Casimir bounds for Fe₇ as a sulfide-bridged vertex-sharing double cubane

Sites 1, 2, 3, 5, 6, 7 are Fe²⁺ (s = 2); site 4 is Fe³⁺ (s = 5/2). H = Σ J Sᵢ·Sⱼ over 12 bonds (model values, cm⁻¹):
J = 200 on 1–4, 2–4, 3–4, 4–5, 4–6, 4–7
J = 100 on 1–2, 1–3, 2–3, 5–6, 5–7, 6–7
Bound E₀, the lowest of its 93,750 energies, by splitting H into solvable pieces.

Bounds are rounded outwards (lower ones down, upper ones up). Gaps, the slack and its shares come from the printed numbers.

If H is a sum of pieces, E₀ is at least the sum of their lowest eigenvalues. S(A) sums the spins on the sites A, so S(A)² = Σ s(s+1) + 2Σ Sᵢ·Sⱼ. Two such spins of sizes a and b, coupled to c (written a ⊗ b → c), have S(A)·S(B) = [c(c+1) − a(a+1) − b(b+1)]/2. Images are under the 72 symmetries generated by (2 3), (6 7), (5 6), (1 2) and (1 5)(2 6)(3 7).

Minimizing each bond, E₀ ≥ −6×100×2×(2 + 1) − 6×200×2×(5/2 + 1) = −12000. That would need S₄·S(1,2,3,5,6,7) = −6×7 = −42, below its minimum −32.5.

A star is a site with some of its neighbours. A linear program shares the couplings among stars:
  150 S₄·S(1,2,3,5,6,7) ≥ −150×(5/2)×(12 + 1) = −4875
  50 S₁·S(2,3,4) ≥ −50×2×(13/2 + 1) = −750; likewise S₂·S(1,3,4), S₃·S(1,2,4), S₅·S(4,6,7), S₆·S(4,5,7) and S₇·S(4,5,6)
Pairs in several pieces get their full J: 2×50 = 100 on 1–2; 150 + 50 = 200 on 1–4 (and pairs equivalent by symmetry). So E₀ ≥ −4875 − 6×750 = −9375. No weights do better: ⟨Sᵢ·Sⱼ⟩ = −115/24 on 1–2, 1–3, 2–3, 5–6, 5–7, 6–7; −65/12 on 1–4, 2–4, 3–4, 4–5, 4–6, 4–7 obeys all such inequalities at this energy. But it makes S(1,2,3,4)² = 26.75 + 2×(−3×115/24 − 3×65/12) = −34.5, below its minimum 0.75.

Adding triangles and tetrahedra:
  100 S₄·S(1,2,3,5,6,7) ≥ −100×(5/2)×(12 + 1) = −3250
  50 S(1,2,3,4)² ≥ 50×(1/2)×(3/2) = 37.5; likewise S(4,5,6,7)²
Pairs in several pieces get their full J: 2×100 = 200 on 1–4 (and pairs equivalent by symmetry). Subtract the squares' s(s+1) terms, 100×8.75 + 300×6 = 2675. So E₀ ≥ −3250 + 2×37.5 − 2675 = −5850. Bicliques such as S(1,2)·S(3,4) gain nothing.

S(A)², S(B)² and S(A)·S(B) commute, so mixed pieces are solvable too, bonded or not:
  200 S₄·S(1,2,3,5,6,7) + 27 S(1,2,3,5,6,7)² is least at 5/2 ⊗ 9 → 13/2: 200×(−25) + 27×90 = −2570
  −54 S(1,2,3)·S(5,6,7) + 23 S(1,2,3)² + 23 S(5,6,7)² is least at 6 ⊗ 6 → 12: −54×36 + 23×42 + 23×42 = −12
Pairs in several pieces get their full J: 54 + 46 = 100 on 1–2; 54 − 54 = 0 on 1–5. Subtract the squares' s(s+1) terms, 300×6 = 1800. So E₀ ≥ −2570 − 12 − 1800 = −4382.

Any state's mean energy bounds E₀ from above. A collinear state with 4 down frustrates 1–2, 1–3, 2–3, 5–6, 5–7, 6–7 and gives −6×1000 + 6×400 = −3600. In a coupled state Sᵢ acts as gᵢS(A) (projection theorem), with g = 1 at first. Joining A to B adds the energy K times the product S(A)·S(B), where K = Σ J gᵢgⱼ over the bonds between them:
  Align S(1,3) to 4: g = 1/2, inner bonds 100×4 = 400.
  Align S(5,6) to 4: g = 1/2, inner bonds 100×4 = 400.
  S(1,3) with S₂, 4 ⊗ 2 → 5: product (30 − 20 − 6)/2 = 2, K = 2×100×(1/2) = 100, energy 200; g scales by (20 + 2)/30 = 11/15 and 4/15.
  S(5,6) with S₇, 4 ⊗ 2 → 4: product (20 − 20 − 6)/2 = −3, K = 2×100×(1/2) = 100, energy −300; g scales by (20 − 3)/20 = 17/20 and 3/20.
  S(1,2,3) with S(5,6,7), 5 ⊗ 4 → 9: product (90 − 30 − 20)/2 = 20, K = 0, energy 0; g scales by (30 + 20)/90 = 5/9 and 4/9.
  S(1,2,3,5,6,7) with S₄, 9 ⊗ 5/2 → 13/2: product (48.75 − 90 − 8.75)/2 = −25, K = 2×200×(11/54) + 200×(4/27) + 2×200×(17/90) + 200×(1/15) = 200, energy −5000.
So E₀ ≤ 2×400 + 200 − 300 − 5000 = −4300, with S = 13/2.

method | certified E₀ | relative gap to −4300.0
12 bonds | ≥ −12000.0 | 179%
+ 81 stars | ≥ −9375.0 | 118%
+ 10 triangles and tetrahedra | ≥ −5850.0 | 36%
+ 6 bicliques | ≥ −5850.0 | 36%
2 pieces as above | ≥ −4382.0 | 1.9%
best mixed pieces found (<0.1 s) | ≥ −4377.0 | 1.8%
SDP, ⟨O†O⟩ ≥ 0 for O linear in the spins (3 moments, <0.1 s) | ≥ −5300.1 | 23%
SDP, O quadratic (19 moments, <0.1 s) | ≥ −4353.1 | 1.2%
collinear | ≤ −3600.0 | 16%
coupled | ≤ −4300.0 | 0
matrix-product state (18 multiplets kept, S = 11/2, 2 s) | ≤ −4299.99 | <0.001%

Uncertified ⟨Sᵢ·Sⱼ⟩, averaged over images, in the matrix-product state (coupled state in brackets): 0.33 (1.17) on 1–2, −3.75 (−4.17) on 1–4. The last split's slack, −4300 + 4382 = 82, divides among its pieces by how far their means in that state (from unrounded correlations) exceed their minima:
piece | mean | minimum | share with images
−54 S(1,2,3)·S(5,6,7) + 23 S(1,2,3)² + 23 S(5,6,7)² | 56 | −12 | 83%
200 S₄·S(1,2,3,5,6,7) + 27 S(1,2,3,5,6,7)² | −2556 | −2570 | 17%